12 + 7 unequal charges on the sphere S² with the Coulomb repulsion 1/r

19 classical particles lie on the unit sphere in ℝ³: 12 of kind A with charge q = 1 and 7 of kind B with charge q = 10. A pair at chord distance r has the energy qq′ times 1/r. Enclose the lowest total energy E₀.

Bounds are rounded outwards (lower ones down, upper ones up). Unless stated otherwise, gaps come from the printed bounds, and shares of the gap are rounded so that they add up.

With t = x·y = 1 − r²/2, two unit charges have f(t) = 1/(2 − 2t)^(1/2). The zonal polynomials of S² are P₁ = t, P₂ = (3t² − 1)/2, P₃ = (5t³ − 3t)/2, P₄ = (35t⁴ − 30t² + 3)/8, … By the addition theorem, Σ_ij z_i z_j P_k(t_ij) ≥ 0 for any weights z.

First take z = q. Then any h = Σ c_k P_k ≤ f with c₁, c₂, … ≥ 0 gives E₀ ≥ [6724c₀ − 712h(1)]/2, as Σq = 82 and Σq² = 712. That is the Delsarte–Yudin problem for M = 1681/178 ≈ 9.444 equal particles. If their low multipoles vanished, a particle's partners would have Σ t^j = M⟨t^j⟩ − 1, with the uniform average ⟨t^j⟩, that is −1, 2.1479, −1, 0.8888, −1, … The best h of degree m touches f at the nodes t of their Gauss or Radau rule, with weights w, and proves 356 Σ w f. The table uses the unrounded t and w.
m | t (w) | f(t) | lower bound
1 | −0.118 (8.44) | 0.6686 | 2009
2 | −1 (1.99), 0.154 (6.45) | 0.5000, 0.7689 | 2120.3
3 | −0.678 (3.66), 0.311 (4.78) | 0.5458, 0.8518 | 2161.3
4 | −1 (0.32), −0.620 (3.5), 0.323 (4.62) | 0.5000, 0.5556, 0.8592 | 2163.2

A single h touches f at the same t for all pairs, whatever their charges. Instead give pairs of the kinds a and b their own h_ab = c_ab + Σ G_k[a, b] P_k ≤ f. If the matrices G_k are positive semidefinite, each multipole term T_k = ½ Σ_ij q_i q_j G_k[a_i, a_j] P_k(t_ij) is nonnegative, and E is a constant plus Σ_pairs qq′(f − h_ab) + Σ T_k. A certificate of degree 4, checked in interval arithmetic, is
h_AA = 0.83469 + 0.6739 P₁ + 0.4997 P₂ + 0.3938 P₃ + 0.2333 P₄
h_AB = 0.84168 + 0.5564 P₁ + 0.3222 P₂ + 0.153 P₃ + 0.0454 P₄
h_BB = 0.80617 + 0.4594 P₁ + 0.2078 P₂ + 0.0647 P₃ + 0.0089 P₄
The G_k pass an exact positivity test, with determinants 8.7×10⁻⁶, 2.5×10⁻⁵, 0.0021, 1.5×10⁻⁵. The constant is qq′c_ab for each pair, less ½q² Σ_k G_k[a, a] for each particle:
E₀ ≥ 66 × 0.83469 + 840 × 0.84168 + 2100 × 0.80617 − 6 × 1.8007 − 350 × 0.7408 = 2184.97354.

Semidefinite programs give the best certificates. The middle columns are the dual optimum's nearest shell with at least 0.05 partners, as t (partners), and are uncertified.
degree | A around A | A around B | B around B | lower bound | seconds
1 | 0.081 (11) | −0.032 (12) | −0.159 (6) | 2012 | 0.05
2 | 0.439 (9.91) | 0.282 (8.69) | 0.085 (4.7) | 2126.5 | 0.1
4 | 0.794 (5.5) | 0.532 (5.22) | 0.202 (3.77) | 2185.0 | 0.2
5 | 0.843 (4.05) | 0.551 (5.22) | 0.189 (3.84) | 2188.40 | 0.2
7 | 0.872 (1.53) | 0.604 (5.26) | 0.189 (3.48) | 2192.73 | 0.2
12 | 0.875 (0.94) | 0.628 (4.99) | 0.202 (3.01) | 2194.38 | 0.4
20 | 0.874 (0.94) | 0.628 (4.99) | 0.202 (3.01) | 2194.38 | 0.8

The best of 800 numerical descents (point group C2v) has its nearest pairs in these ranges (up to four in a row).
pairs | t (partners) | energy of all such pairs
A around A | 0.9 to 0.89 (1.33), 0.83 to 0.78 (1), 0.39 (0.17), 0.29 (0.67) | 61.01
A around B | 0.65 to 0.59 (4), 0.24 to 0.21 (2.29), 0.06 to 0.04 (0.57), −0.31 to −0.36 (0.86) | 683.78
B around B | 0.24 to 0.18 (3.14), −0.11 (0.57), −0.58 (1.14), −0.77 (0.57) | 1450.76
So 2194.38 ≤ E₀ ≤ 2195.55. Relative to the correlation energy (the 810.5 saved over random positions), the gap is 4.0% with a single h of degree 4, and with matrices 23% at degree 1, 8.5% at 2, 1.3% at 4, 0.88% at 5, 0.35% at 7, 0.14% at 12 and 0.14% at 20.

From unrounded values, the last gap comes from T₃ (27%), T₁ (14%), T₈ (9%), f − h on AA pairs (9%) and other terms, each no larger (41% in all). In the degree-20 certificate, the top eigenvectors of G₁, G₂, …, times the charges, weight a B 7.68, 5.68, 3.6, 1.66, 0.06, −1.09, −1.6, −1.46 times as much as an A, against the charge ratio 10.